O₂¹⁴⁺ at a bond length of 0.3, lowest ³Σu⁺ state: a two-sided bound from Temple's inequality, with a James–Coolidge function

Electrons 1 and 2 move around two fixed nuclei on the z axis: A, of charge 8, at z = −0.15, and B, of charge 8, at z = 0.15. Electron 1's distances from them are a₁ and b₁, electron 2's are a₂ and b₂, u is the distance between the electrons, and ∇ acts on the coordinates of both. E is the lowest level that is unchanged by rotations about the axis and by reflections in planes through it, is odd in z, and is antisymmetric in 1 and 2. In atomic units, without the constant Coulomb energy between A and B,
  H = −∇²/2 + V, with V = −8/a₁ − 8/a₂ − 8/b₁ − 8/b₂ + 1/u.
The task is to bound E from both sides, without a basis set. Proved bounds are rounded outwards at each step, starting from unrounded values, and the window comes from the printed bounds.

Use the prolate spheroidal coordinates λ₁ = (a₁ + b₁)/0.3 and μ₁ = (a₁ − b₁)/0.3, let p₁ = λ₁² − μ₁², and likewise for electron 2, so that V = 1/u − 320λ₁/(3p₁) − 320λ₂/(3p₂). The state is a function of λ₁, μ₁, λ₂, μ₂ and u that is antisymmetric in 1 and 2, and odd when μ₁ and μ₂ both change sign. With Δ = ∇²,
  |∇λ₁|² = 400(λ₁² − 1)/(9p₁), |∇μ₁|² = 400(1 − μ₁²)/(9p₁), |∇u|² = 2, Δλ₁ = 800λ₁/(9p₁), Δμ₁ = −800μ₁/(9p₁), Δu = 4/u,
  ∇λ₁·∇u = (λ₁(p₁ − λ₂² − μ₂² + 400u²/9) + 2λ₂μ₁μ₂)/(2up₁),
  ∇μ₁·∇u = −(μ₁(−p₁ − λ₂² − μ₂² + 400u²/9) + 2λ₁λ₂μ₂)/(2up₁),
and likewise with 1 and 2 exchanged. The other products of gradients are 0.

Let E₁ be the next level among states of this form. On these states (H − E)(H − E₁) ≥ 0, as no level lies between. For a trial state with mean ⟨H⟩ < E₁ and variance σ² = ⟨H²⟩ − ⟨H⟩², that gives
  ⟨H⟩ − σ²/(E₁ − ⟨H⟩) ≤ E ≤ ⟨H⟩ (Temple's inequality).
E₁ may be replaced by a proved lower bound that is still above ⟨H⟩, but not by a variational estimate, which is too high. So first bound E₁ from below.

Leaving out the repulsion can only lower each level, and leaves sums of two orbital energies. The two orbitals have opposite angular momenta about the axis, and a larger angular momentum costs more. The lowest such state of this form is 1σg1σu, and every other is at least as high as 1σg2σu, 2σg1σu or 1πu1πg.

To bound the orbital energies from below, let T = (k² − ∇²)/2 for one electron, and let −U be its attraction to the nuclei. By the Birman–Schwinger principle, it has as many levels below −k²/2 as kT⁻¹U has eigenvalues above k. For one nucleus of charge Z, that operator's eigenvalues are Z/n, and its eigenfunctions are the Sturmians of shell n, which are hydrogen-like orbitals that all have the exponent k. Keep the shells n ≤ N on each nucleus, and raise its other eigenvalues to Z/(N + 1). The result is the constant 16/(N + 1) plus an operator of finite rank, whose eigenvalues come from the Sturmians' overlaps, such as (1 + kR) exp(−kR) for two 1s Sturmians a distance R apart. Solving for k, separately for each parity in x, y and z, gives these lower bounds:
  orbital | N = 1 | N = 2 | N = 3
  1σg | −77.63 | −68.10 | −66.25
  2σg | −32.01 | −24.81 | −22.87
  1σu | −65.33 | −50.51 | −46.74
  1πu | −32.01 | −27.19 | −26.53
  2σu | −32.01 | −21.01 | −18.28
  1πg | −32.01 | −16.76 | −14.98
Those for N = 3 were verified in interval arithmetic. They give −84.53 for 1σg2σu, −69.61 for 2σg1σu and −41.51 for 1πu1πg, which proves E₁ ≥ −84.53.

Now take ψ = P exp(−S), with P a polynomial and S = α(λ₁ + λ₂). Then
  Hψ = (WP + ∇S·∇P − ΔP/2) exp(−S), with W = V + ΔS/2 − |∇S|²/2.
If every term of P has a factor 1 + u/2 or u², the term P/u cancels from Hψ, which simplifies the integrals, though a triplet's exact cusp would need 1 + u/4. The variance is the mean square of Hψ/ψ − ⟨H⟩, the deviation of the local energy. The tables of regions show where that is large, but do not steer the search. Each round screens the unused terms in a fixed list of 48, with rough integrals and exponents. It shortlists the three that look best and, at random, up to three that look poorer, optimizes these more accurately, and keeps whichever gives the least σ². From round 4 on, it also keeps the runner-up, not counting near-ties, if that cuts σ² by a further 12% or so. For each state that is kept, P is optimized again after S is rounded. These rounds are only computed, and the last state is then treated rigorously.

Start with S = 1.3(λ₁ + λ₂) and P = (1 + u/2)(μ₁ − μ₂).
Then ⟨H⟩ ≈ −102.7 and σ² ≈ 500. Temple's correction is about 500/18 ≈ 28.

Round 1. Of five regions, which may overlap, these have the largest shares of the variance:
  region | probability | share of σ² | mean deviation there
  an electron within 0.05 of a nucleus | 9% | 65% | −22
  μ₁μ₂ > 0.4 | 1% | 26% | 5
  μ₁μ₂ < −0.4 | 35% | 46% | −13
With the parameters that minimize σ² for each shortlisted term:
  term | its coefficient | ⟨H⟩ | σ²
  (1 + u/2)(μ₁⁴μ₂ − μ₁μ₂⁴) | −0.38 | −103.9 | 245
  u³(μ₁ − μ₂) | 9.0 | −102.6 | 396
  u²(μ₁⁴μ₂ − μ₁μ₂⁴) | −2.5 | −103.6 | 319
  (1 + u/2)(μ₁²μ₂ − μ₁μ₂²) | −0.74 | −104.1 | 184
  (1 + u/2)(λ₁μ₁²μ₂ − λ₂μ₁μ₂²) | −0.45 | −103.0 | 360
One more, within 2% of the best, is left out of the table.
Keep (1 + u/2)(μ₁²μ₂ − μ₁μ₂²). Rounded, S = 1.34(λ₁ + λ₂) and P = (1 + u/2)(μ₁ − μ₂ − 0.7(μ₁²μ₂ − μ₁μ₂²)).
Then ⟨H⟩ ≈ −104.1 and σ² ≈ 190. Temple's correction is about 190/20 ≈ 9.5.

Round 2. Of five regions, which may overlap, these have the largest shares of the variance:
  region | probability | share of σ² | mean deviation there
  u < 0.2 | 5% | 27% | −3
  an electron within 0.05 of a nucleus | 11% | 25% | −4
  μ₁μ₂ > 0.4 | under 0.5% | 28% | −60
With the parameters that minimize σ² for each shortlisted term:
  term | its coefficient | ⟨H⟩ | σ²
  u²(λ₁²μ₁ − λ₂²μ₂) | no gain (meaning under about 1%)
  (1 + u/2)(λ₁μ₁³ − λ₂μ₂³) | 0.21 | −104.83 | 104
  (1 + u/2)(λ₂μ₁ − λ₁μ₂) | −0.25 | −105.27 | 110
  (1 + u/2)(λ₁²λ₂μ₁ − λ₁λ₂²μ₂) | 0.040 | −104.45 | 174
  (1 + u/2)(λ₁²μ₁³ − λ₂²μ₂³) | 0.16 | −105.14 | 98.1
Keep (1 + u/2)(λ₁²μ₁³ − λ₂²μ₂³). Rounded, S = 1.45(λ₁ + λ₂) and P = (1 + u/2)(μ₁ − μ₂ − 0.8(μ₁²μ₂ − μ₁μ₂²) + 0.16(λ₁²μ₁³ − λ₂²μ₂³)).
Then ⟨H⟩ ≈ −105.16 and σ² ≈ 99. Temple's correction is about 99/21 ≈ 4.7.

Round 3. Of five regions, which may overlap, these have the largest shares of the variance:
  region | probability | share of σ² | mean deviation there
  u < 0.2 | 5% | 30% | −8
  an electron within 0.05 of a nucleus | 11% | 36% | within ±0.5
  μ₁μ₂ > 0.4 | 1% | 33% | −12
With the parameters that minimize σ² for each shortlisted term:
  term | its coefficient | ⟨H⟩ | σ²
  (1 + u/2)(λ₂μ₁²μ₂ − λ₁μ₁μ₂²) | −0.40 | −105.43 | 64.2
  (1 + u/2)(λ₂μ₁ − λ₁μ₂) | −0.22 | −105.52 | 69.6
  u²(λ₂μ₁ − λ₁μ₂) | −0.21 | −105.19 | 96.7
  (1 + u/2)(λ₁μ₁ − λ₂μ₂) | 0.56 | −105.68 | 59.6
Keep (1 + u/2)(λ₁μ₁ − λ₂μ₂). Rounded, S = 1.57(λ₁ + λ₂) and P = (1 + u/2)(μ₁ − μ₂ − 1.3(μ₁²μ₂ − μ₁μ₂²) + 0.2(λ₁²μ₁³ − λ₂²μ₂³) + 0.6(λ₁μ₁ − λ₂μ₂)).
Then ⟨H⟩ ≈ −105.70 and σ² ≈ 60. Temple's correction is about 60/21 ≈ 2.9.

Round 4. Of five regions, which may overlap, these have the largest shares of the variance:
  region | probability | share of σ² | mean deviation there
  u < 0.2 | 5% | 23% | −7
  an electron within 0.05 of a nucleus | 11% | 48% | −3
  μ₁μ₂ < −0.4 | 45% | 37% | within ±0.5
With the parameters that minimize σ² for each shortlisted term:
  term | its coefficient | ⟨H⟩ | σ²
  (1 + u/2)(λ₂²μ₁²μ₂ − λ₁²μ₁μ₂²) | −0.18 | −105.83 | 30.9
  (1 + u/2)(λ₂μ₁²μ₂ − λ₁μ₁μ₂²) | −0.54 | −105.82 | 31.9
  (1 + u/2)(λ₂μ₁³ − λ₁μ₂³) | 0.20 | −105.75 | 45.8
  u²(μ₁⁴μ₂ − μ₁μ₂⁴) | −3.3 | −105.78 | 33.6
Keep (1 + u/2)(λ₂²μ₁²μ₂ − λ₁²μ₁μ₂²). Rounded, S = 1.6(λ₁ + λ₂) and P = (1 + u/2)(μ₁ − μ₂ − 0.8(μ₁²μ₂ − μ₁μ₂²) + 0.2(λ₁²μ₁³ − λ₂²μ₂³) + 0.54(λ₁μ₁ − λ₂μ₂) − 0.18(λ₂²μ₁²μ₂ − λ₁²μ₁μ₂²)).
Then ⟨H⟩ ≈ −105.85 and σ² ≈ 32. Temple's correction is about 32/21 ≈ 1.5.

Round 5. Of five regions, which may overlap, these have the largest shares of the variance:
  region | probability | share of σ² | mean deviation there
  u < 0.2 | 5% | 17% | −2
  an electron within 0.05 of a nucleus | 11% | 38% | −1
  μ₁μ₂ < −0.4 | 46% | 42% | within ±0.5
With the parameters that minimize σ² for each shortlisted term:
  term | its coefficient | ⟨H⟩ | σ²
  (1 + u/2)(λ₂²μ₁³ − λ₁²μ₂³) | 0.041 | −105.87 | 25.1
  (1 + u/2)(λ₁μ₁³ − λ₂μ₂³) | 0.52 | −105.90 | 15.8
  (1 + u/2)(μ₁³ − μ₂³) | 0.49 | −105.92 | 13.7
  (1 + u/2)(λ₂μ₁³ − λ₁μ₂³) | 0.19 | −105.91 | 18.2
  u²(λ₁²μ₁ − λ₂²μ₂) | no gain
Keep (1 + u/2)(μ₁³ − μ₂³). Rounded, S = 1.58(λ₁ + λ₂) and P = (1 + u/2)(μ₁ − μ₂ − 1.4(μ₁²μ₂ − μ₁μ₂²) + 0.1(λ₁²μ₁³ − λ₂²μ₂³) + 1.4(λ₁μ₁ − λ₂μ₂) − 0.3(λ₂²μ₁²μ₂ − λ₁²μ₁μ₂²) + 0.5(μ₁³ − μ₂³)).
Then ⟨H⟩ ≈ −105.92 and σ² ≈ 14. Temple's correction is about 14/21 ≈ 0.67.

Round 6. With the parameters that minimize σ² for each shortlisted term:
  term | its coefficient | ⟨H⟩ | σ²
  u²(μ₁⁴μ₂ − μ₁μ₂⁴) | −2.5 | −105.93 | 8.27
  (1 + u/2)(λ₂μ₁²μ₂ − λ₁μ₁μ₂²) | −0.43 | −105.92 | 13.2
  (1 + u/2)(μ₁⁴μ₂³ − μ₁³μ₂⁴) | −0.33 | −105.94 | 7.30
  (1 + u/2)(λ₂μ₁⁴μ₂ − λ₁μ₁μ₂⁴) | −0.19 | −105.93 | 8.02
The table's best two together give σ² ≈ 5.90.
Keep (1 + u/2)(μ₁⁴μ₂³ − μ₁³μ₂⁴) and (1 + u/2)(λ₂μ₁⁴μ₂ − λ₁μ₁μ₂⁴). Rounded, S = 1.57(λ₁ + λ₂) and P = (1 + u/2)(μ₁ − μ₂ − 1.1(μ₁²μ₂ − μ₁μ₂²) + 0.1(λ₁²μ₁³ − λ₂²μ₂³) + 1.3(λ₁μ₁ − λ₂μ₂) − 0.2(λ₂²μ₁²μ₂ − λ₁²μ₁μ₂²) + 0.4(μ₁³ − μ₂³) − 0.23(μ₁⁴μ₂³ − μ₁³μ₂⁴) − 0.11(λ₂μ₁⁴μ₂ − λ₁μ₁μ₂⁴)).
Then ⟨H⟩ ≈ −105.94 and σ² ≈ 6.1. Temple's correction is about 6.1/21 ≈ 0.29.

Round 7. Of five regions, which may overlap, these have the largest shares of the variance:
  region | probability | share of σ² | mean deviation there
  u < 0.2 | 5% | 28% | −3
  μ₁μ₂ > 0.4 | 2% | 21% | −6
  μ₁μ₂ < −0.4 | 45% | 22% | −0.2
With the parameters that minimize σ² for each shortlisted term:
  term | its coefficient | ⟨H⟩ | σ²
  u²(μ₁ − μ₂) | −2.0 | −105.96 | 3.78
  (1 + u/2)(λ₁²λ₂μ₁ − λ₁λ₂²μ₂) | 0.028 | −105.94 | 5.62
  u³(μ₁ − μ₂) | −2.6 | −105.96 | 4.55
  u²(λ₂μ₁ − λ₁μ₂) | −0.67 | −105.96 | 4.39
Keep u²(μ₁ − μ₂). Rounded, S = 1.53(λ₁ + λ₂) and P = (1 + u/2)(μ₁ − μ₂ − 1.2(μ₁²μ₂ − μ₁μ₂²) + 0.08(λ₁²μ₁³ − λ₂²μ₂³) + 1.2(λ₁μ₁ − λ₂μ₂) − 0.2(λ₂²μ₁²μ₂ − λ₁²μ₁μ₂²) + 0.43(μ₁³ − μ₂³) − 0.2(μ₁⁴μ₂³ − μ₁³μ₂⁴) − 0.1(λ₂μ₁⁴μ₂ − λ₁μ₁μ₂⁴)) − 2u²(μ₁ − μ₂).
Then ⟨H⟩ ≈ −105.96 and σ² ≈ 3.9. Temple's correction is about 3.9/21 ≈ 0.19.

Round 8. With the parameters that minimize σ² for each shortlisted term:
  term | its coefficient | ⟨H⟩ | σ²
  (1 + u/2)(λ₂μ₁²μ₂ − λ₁μ₁μ₂²) | −0.56 | −105.97 | 2.59
  (1 + u/2)(μ₁³μ₂² − μ₁²μ₂³) | 0.18 | −105.97 | 3.41
  (1 + u/2)(λ₁μ₁³μ₂² − λ₂μ₁²μ₂³) | 0.22 | −105.97 | 2.67
  u³(μ₁²μ₂ − μ₁μ₂²) | no gain
  u²(μ₁⁴μ₂ − μ₁μ₂⁴) | no gain
The table's best two together give σ² ≈ 2.02.
Keep (1 + u/2)(λ₂μ₁²μ₂ − λ₁μ₁μ₂²) and (1 + u/2)(λ₁μ₁³μ₂² − λ₂μ₁²μ₂³). Rounded, S = 1.53(λ₁ + λ₂) and P = (1 + u/2)(μ₁ − μ₂ − 0.75(μ₁²μ₂ − μ₁μ₂²) + 0.07(λ₁²μ₁³ − λ₂²μ₂³) + 1.1(λ₁μ₁ − λ₂μ₂) − 0.03(λ₂²μ₁²μ₂ − λ₁²μ₁μ₂²) + 0.39(μ₁³ − μ₂³) − 0.07(μ₁⁴μ₂³ − μ₁³μ₂⁴) − 0.12(λ₂μ₁⁴μ₂ − λ₁μ₁μ₂⁴) − 0.44(λ₂μ₁²μ₂ − λ₁μ₁μ₂²) + 0.16(λ₁μ₁³μ₂² − λ₂μ₁²μ₂³)) − 2u²(μ₁ − μ₂).
Then ⟨H⟩ ≈ −105.97 and σ² ≈ 2.0. Temple's correction is about 2.0/21 ≈ 0.095.

Round 9. Of five regions, which may overlap, these have the largest shares of the variance:
  region | probability | share of σ² | mean deviation there
  u < 0.2 | 5% | 27% | −0.9
  an electron over 0.3 from both nuclei | 15% | 37% | −0.1
  μ₁μ₂ > 0.4 | 2% | 38% | −4
With the parameters that minimize σ² for each shortlisted term:
  term | its coefficient | ⟨H⟩ | σ²
  (1 + u/2)(λ₁λ₂²μ₁ − λ₁²λ₂μ₂) | −0.014 | −105.97 | 1.76
  u²(μ₁⁴μ₂ − μ₁μ₂⁴) | 0.28 | −105.97 | 1.99
  u²(λ₂μ₁²μ₂ − λ₁μ₁μ₂²) | 0.54 | −105.97 | 1.66
  (1 + u/2)(λ₂³μ₁ − λ₁³μ₂) | −0.0037 | −105.97 | 1.94
  (1 + u/2)(λ₁λ₂μ₁ − λ₁λ₂μ₂) | no gain
  u³(μ₁²μ₂ − μ₁μ₂²) | 1.4 | −105.97 | 1.80
The table's best two together give σ² ≈ 1.37.
Keep u²(λ₂μ₁²μ₂ − λ₁μ₁μ₂²) and (1 + u/2)(λ₁λ₂²μ₁ − λ₁²λ₂μ₂). Rounded, S = 1.5(λ₁ + λ₂) and P = (1 + u/2)(μ₁ − μ₂ − 0.75(μ₁²μ₂ − μ₁μ₂²) + 0.06(λ₁²μ₁³ − λ₂²μ₂³) + λ₁μ₁ − λ₂μ₂ − 0.067(λ₂²μ₁²μ₂ − λ₁²μ₁μ₂²) + 0.37(μ₁³ − μ₂³) − 0.06(μ₁⁴μ₂³ − μ₁³μ₂⁴) − 0.12(λ₂μ₁⁴μ₂ − λ₁μ₁μ₂⁴) − 0.33(λ₂μ₁²μ₂ − λ₁μ₁μ₂²) + 0.2(λ₁μ₁³μ₂² − λ₂μ₁²μ₂³) − 0.016(λ₁λ₂²μ₁ − λ₁²λ₂μ₂)) − 1.8u²(μ₁ − μ₂) + 0.6u²(λ₂μ₁²μ₂ − λ₁μ₁μ₂²).
Then ⟨H⟩ ≈ −105.98 and σ² ≈ 1.4. Temple's correction is about 1.4/21 ≈ 0.067.

Round 10. With the parameters that minimize σ² for each shortlisted term:
  term | its coefficient | ⟨H⟩ | σ²
  u⁴(μ₁ − μ₂) | 1.5 | −105.98 | 1.15
  (1 + u/2)(λ₁μ₁⁴μ₂ − λ₂μ₁μ₂⁴) | no gain
  u³(μ₁²μ₂ − μ₁μ₂²) | −1.6 | −105.98 | 1.33
  u³(λ₂μ₁ − λ₁μ₂) | 0.42 | −105.98 | 1.13
  u³(μ₁ − μ₂) | 2.0 | −105.98 | 1.08
  u²(λ₁²μ₁ − λ₂²μ₂) | no gain
Keep u³(μ₁ − μ₂). Rounded, S = 1.5(λ₁ + λ₂) and P = (1 + u/2)(μ₁ − μ₂ − 0.8(μ₁²μ₂ − μ₁μ₂²) + 0.054(λ₁²μ₁³ − λ₂²μ₂³) + 1.03(λ₁μ₁ − λ₂μ₂) − 0.077(λ₂²μ₁²μ₂ − λ₁²μ₁μ₂²) + 0.38(μ₁³ − μ₂³) − 0.06(μ₁⁴μ₂³ − μ₁³μ₂⁴) − 0.12(λ₂μ₁⁴μ₂ − λ₁μ₁μ₂⁴) − 0.3(λ₂μ₁²μ₂ − λ₁μ₁μ₂²) + 0.2(λ₁μ₁³μ₂² − λ₂μ₁²μ₂³) − 0.02(λ₁λ₂²μ₁ − λ₁²λ₂μ₂)) − 2.7u²(μ₁ − μ₂) + 0.8u²(λ₂μ₁²μ₂ − λ₁μ₁μ₂²) + 2u³(μ₁ − μ₂).
Then ⟨H⟩ ≈ −105.98 and σ² ≈ 1.1. Temple's correction is about 1.1/21 ≈ 0.052.

Round 11. Of five regions, which may overlap, these have the largest shares of the variance:
  region | probability | share of σ² | mean deviation there
  an electron within 0.05 of a nucleus | 11% | 29% | within ±0.05
  an electron over 0.3 from both nuclei | 16% | 27% | 0.2
  μ₁μ₂ < −0.4 | 45% | 30% | within ±0.05
With the parameters that minimize σ² for each shortlisted term:
  term | its coefficient | ⟨H⟩ | σ²
  (1 + u/2)(λ₁λ₂μ₁ − λ₁λ₂μ₂) | 0.13 | −105.981 | 0.814
  u²(λ₁μ₁³ − λ₂μ₂³) | −0.32 | −105.981 | 0.929
  (1 + u/2)(λ₂²μ₁ − λ₁²μ₂) | −0.0063 | −105.980 | 1.06
  (1 + u/2)(λ₂²μ₁³ − λ₁²μ₂³) | −0.0079 | −105.980 | 0.949
  (1 + u/2)(λ₁²μ₁²μ₂ − λ₂²μ₁μ₂²) | 0.018 | −105.981 | 1.02
Keep (1 + u/2)(λ₁λ₂μ₁ − λ₁λ₂μ₂). Rounded, S = 1.52(λ₁ + λ₂) and P = (1 + u/2)(μ₁ − μ₂ − 0.82(μ₁²μ₂ − μ₁μ₂²) + 0.06(λ₁²μ₁³ − λ₂²μ₂³) + λ₁μ₁ − λ₂μ₂ − 0.095(λ₂²μ₁²μ₂ − λ₁²μ₁μ₂²) + 0.39(μ₁³ − μ₂³) − 0.06(μ₁⁴μ₂³ − μ₁³μ₂⁴) − 0.13(λ₂μ₁⁴μ₂ − λ₁μ₁μ₂⁴) − 0.3(λ₂μ₁²μ₂ − λ₁μ₁μ₂²) + 0.2(λ₁μ₁³μ₂² − λ₂μ₁²μ₂³) − 0.047(λ₁λ₂²μ₁ − λ₁²λ₂μ₂) + 0.12(λ₁λ₂μ₁ − λ₁λ₂μ₂)) − 3u²(μ₁ − μ₂) + 0.8u²(λ₂μ₁²μ₂ − λ₁μ₁μ₂²) + 2.5u³(μ₁ − μ₂).
Then ⟨H⟩ ≈ −105.981 and σ² ≈ 0.84. Temple's correction is about 0.84/21 ≈ 0.040.
One more round still finds a gain, but only 11 rounds were planned, so stop here.

For the last state kept, Neumann's expansion of 1/u reduces the integrals to one dimension, where they were enclosed in interval arithmetic. One term of (Hψ)² has a factor 1/u², which that expansion can't treat. It is the square of a vector's component along the line between the electrons, and where they are close it was bounded by the whole vector's square, which adds a little to the variance. The result is ⟨H⟩ ≈ −105.98085 and σ² ≤ 0.877. Temple's correction is at most 0.877/21.4 ≤ 0.0410, which proves −106.0219 ≤ E ≤ −105.9808, a window of 0.041.